Quantum Max Cut on a graph with 7 vertices and 14 edges

On 7 qubits, hᵢⱼ = (1 − SWAPᵢⱼ)/2 projects on a singlet. Bound the top eigenvalue λ of Σ hᵢⱼ over the 14 edges 1–2, 1–4, 2–3, 2–4, 2–7, 3–4, 3–6, 3–7, 4–5, 4–6, 4–7, 5–6, 5–7, 6–7.

Bounds are rounded outwards (lower ones down, upper ones up). Percentages come from the printed bounds, and the share of λ that the matching achieves is rounded down.

Any state's score bounds λ from below. A maximum cut, {1,3,5,7} | {2,4,6}, misses 2–4, 3–7, 4–6, 5–7, and scores 10/2 as a product state. Singlets on the matching 2–7, 3–6, 4–5 leave 1/4 on the other edges, and score 3 + 11/4 = 5.75.

From above, a star of d edges has Σh ≤ (d+1)/2, so the positive parts of 2⟨h⟩ − 1 form a fractional matching. Its dual, yᵢ + yⱼ ≥ 1 with y = 1/2 on every vertex, gives λ ≤ (14 + 3.5)/2 = 8.75.

Squares of Hermitian operators are nonnegative, and expand by h² = h and {hᵢⱼ, hᵢₖ} = (hᵢⱼ + hᵢₖ − hⱼₖ)/2.
  (2 − (h₁₂ + h₂₃ + h₂₄ + h₂₇))² = 4 − 1.5(h₁₂ + h₂₃ + h₂₄ + h₂₇) − 0.5(h₁₃ + h₁₄ + h₁₇ + h₃₄ + h₃₇ + h₄₇), weight 106
  (10 − 4(h₁₄ + h₃₄) − 5h₄₅ − 3(h₄₆ + h₄₇))² = 100 − 34(h₁₄ + h₃₄) − 40h₄₅ − 27(h₄₆ + h₄₇) − 8h₁₃ − 10(h₁₅ + h₃₅) − 6(h₁₆ + h₁₇ + h₃₆ + h₃₇) − 7.5(h₅₆ + h₅₇) − 4.5h₆₇, weight 3
  (9 − 5(h₃₆ + h₄₆ + h₅₆) − 4h₆₇)² = 81 − 30(h₃₆ + h₄₆ + h₅₆) − 26h₆₇ − 12.5(h₃₄ + h₃₅ + h₄₅) − 10(h₃₇ + h₄₇ + h₅₇), weight 6
  (3 − 2(h₁₂ + h₁₄ + h₂₄))² = 9 − 6(h₁₂ + h₁₄ + h₂₄), weight 26
  (3 − 2(h₂₃ + h₂₇ + h₃₇))² = 9 − 6(h₂₃ + h₂₇ + h₃₇), weight 26
  (3 − 2(h₃₄ + h₃₆ + h₄₆))² = 9 − 6(h₃₄ + h₃₆ + h₄₆), weight 14
  (3 − 2(h₃₆ + h₃₇ + h₆₇))² = 9 − 6(h₃₆ + h₃₇ + h₆₇), weight 5
  (3 − 2(h₄₅ + h₄₇ + h₅₇))² = 9 − 6(h₄₅ + h₄₇ + h₅₇), weight 20
  (3 − 2(h₅₆ + h₅₇ + h₆₇))² = 9 − 6(h₅₆ + h₅₇ + h₆₇), weight 19
The weighted sum is ≥ 0, with constant 106×4 + 3×100 + 6×81 + 26×9 + 26×9 + 14×9 + 5×9 + 20×9 + 19×9 = 2200. Dropping non-edges, each coefficient of −h should reach 315:
  1–2: 106×1.5 + 26×6 = 315
  1–4: 106×0.5 + 3×34 + 26×6 = 311, short by 4
  2–3: 106×1.5 + 26×6 = 315
  2–4: 106×1.5 + 26×6 = 315
  2–7: 106×1.5 + 26×6 = 315
  3–4: 106×0.5 + 3×34 + 6×12.5 + 14×6 = 314, short by 1
  3–6: 3×6 + 6×30 + 14×6 + 5×6 = 312, short by 3
  3–7: 106×0.5 + 3×6 + 6×10 + 26×6 + 5×6 = 317
  4–5: 3×40 + 6×12.5 + 20×6 = 315
  4–6: 3×27 + 6×30 + 14×6 = 345
  4–7: 106×0.5 + 3×27 + 6×10 + 20×6 = 314, short by 1
  5–6: 3×7.5 + 6×30 + 19×6 = 316.5
  5–7: 3×7.5 + 6×10 + 20×6 + 19×6 = 316.5
  6–7: 3×4.5 + 6×26 + 5×6 + 19×6 = 313.5, short by 1.5
Since h ≤ 1, λ ≤ (2200 + 10.5)/315 < 7.0175.

Diagonalization certifies 6.51446 ≤ λ ≤ 6.51447. Measured from the lower end, the stars are 34% off and these squares 7.7%. At level k of a hierarchy, a semidefinite program finds the best sum of squares of degree-k polynomials in Paulis or swaps:
  Pauli level 1 (21 moments): λ ≤ 8.1000, 24% off
  swap level 1 (126 moments): λ ≤ 6.6236, 1.7% off
  Pauli level 2 (126 moments): λ ≤ 6.5801, 1.0% off
  swap level 2 (231 moments, 1 s): λ ≤ 6.51447, <0.001% off

Uncertified ⟨h⟩ at swap level 1 (in brackets, the top eigenstate): 0.67 (0.58) on 1–2, 0.66 (0.66) on 1–4, 0.51 (0.55) on 2–3, 0.13 (0.13) on 2–4, 0.67 (0.77) on 2–7, 0.49 (0.55) on 3–4, 0.76 (0.72) on 3–6, 0.23 (0.04) on 3–7, 0.57 (0.68) on 4–5, 0.16 (0.06) on 4–6, 0.37 (0.41) on 4–7, 0.56 (0.56) on 5–6, 0.43 (0.17) on 5–7, 0.42 (0.63) on 6–7. The relaxation puts 7.705 on the 21 pairs within {1…7}, where a total spin ≥ 1/2 allows (7 − 1)(7 + 3)/8 = 7.5. That constraint alone gives 6.5580, closing 60% of the gap.

Total spin 7/2 scores 0. For each lower total spin S, the top eigenvalue, and its bound from swap level 1 with ⟨hS²⟩ = S(S+1)⟨h⟩ imposed:
  S = 5/2, irrep [6,1], dimension 7 − 1 = 6: 3.5; bound 3.501
  S = 3/2, irrep [5,2], dimension 21 − 7 = 14: 5.559; bound 5.560
  S = 1/2, irrep [4,3], dimension 35 − 21 = 14: 6.514; bound 6.549
Only S = 1/2 has a bound reaching λ.

By the printed squares alone, the matching achieves 5.75/7.0175 ≥ 81.9% of λ.